The mixture A₃B₂ in a three-dimensional trap, with Gaussian forces

Three bosons A of mass 1 and two bosons B of mass 1 move in ℝ³, each with p²/2m + ½mx² (ħ = ω = 1). A pair at distance r has V = −4 exp(−r²/2.25) for AA, V = 8 exp(−r²/2.25) for AB and V = −2 exp(−r²/2.25) for BB. E is the ground-state energy.

Bounds, including those on the pairs' levels, are rounded outwards (lower ones down, upper ones up). The gap and percentages come from the printed numbers.

The total mass is 3 + 2 = 5. Post's identity makes H − 3/2 a sum of pair terms ½wp² + ½kr² + V, with k = mm′/5 and w = (m + m′)²/(5mm′). Bazley's projection certifies their levels.
pair | number | k | w | √(wk) | first order | level ≥
AA | 3 | 1/5 | 4/5 | 0.4000 | 0.6000 − 1.5408 | −1.7236
AB | 6 | 1/5 | 4/5 | 0.4000 | 0.6000 + 3.0816 | 1.5385
BB | 1 | 1/5 | 4/5 | 0.4000 | 0.6000 − 0.7704 | −0.4130
So E ≥ 1.5 − 3 × 1.7236 + 6 × 1.5385 − 0.4130 = 5.1472.

The internal kinetic energy of A₃ and B₂ can be reshared, since any normalized mix of pᵢ − P/N, pⱼ − P′/N′ and two species' relative momentum is conjugate to r, with P and P′ their total momenta. A share s from N bosons of total mass M gives like pairs w = 4s/M, and n unlike pairs √w = Σ√(s(N − 1)²/Mn) + √((M + M′)²/5MM′n). A gives 0.95 (was 3/5) to AA and 0.05 (was 2/5) to AB; B gives 0.234 (was 3/5) to AB and 0.766 (was 2/5) to BB (0.37 s to optimize).
pair | w, rounded down | √(wk) | first order | level ≥
AA | 0.95 × 4/3 ≥ 1.2666 | 0.5033 | 0.7550 − 1.2973 | −1.2428
AB | [√(0.05 × 2/9) + √(0.234 × 1/12) + √(5/36)]² ≥ 0.38158 | 0.27625 | 0.4144 + 3.9019 | 1.3852
BB | 0.766 × 2 ≥ 1.5320 | 0.5535 | 0.8303 − 0.6006 | 0.0476
Now E ≥ 1.5 − 3 × 1.2428 + 6 × 1.3852 + 0.0476 = 6.1304.

From above take exp(−½Σar²), with a = 0.75 for AA, 0.026 for AB and 0.51 for BB. A pair has ⟨r²⟩ = (3/2)R and ⟨exp(−r²/2.25)⟩ = (1 + R/2.25)^(−3/2), where R is its resistance in a network of conductances a. Modes within A have stiffness 3 × 0.75 + 2 × 0.026 = 2.302 and within B have stiffness 3 × 0.026 + 2 × 0.51 = 1.098. Energies are rounded up.
pair | R | (3/4)a(1/m + 1/m′) | (3/4)kR | ⟨V⟩ | all such pairs
AA | 2/2.302 ≈ 0.8688 | 1.1250 | 0.1304 | −2.4510 | −3.5868
AB | (2/3)/2.302 + (1/2)/1.098 + 1/0.1560 ≈ 7.1552 | 0.0390 | 1.0733 | 0.9361 | 12.2904
BB | 2/1.098 ≈ 1.8215 | 0.7650 | 0.2733 | −0.8216 | 0.2167
With the centre of mass, E ≤ 10.4203.

So 6.1304 ≤ E ≤ 10.4203. The gap 4.2899 is 31% of the trial state's Σ|⟨V⟩| = 13.8, and resharing closed 19% of Post's. Gaussians of the unrounded widths overshoot the reshared levels by totals of 0.0468 for AA, 3.9852 for AB and 0.0349 for BB, leaving 0.2230 for the trial state's extra kinetic energy and rounding. Whether E is above the free 7.5 stays open.

Changing only AB gives:
V for AB | A's share to AB | Post | reshared | upper
−8 exp(−r²/2.25) | 0.57 | −32.315 | −31.818 | −31.750
4 exp(−r²/2.25) | 0.041 | 3.879 | 4.970 | 7.063
16 exp(−r²/2.25) | 0.059 | 6.373 | 7.269 | 14.888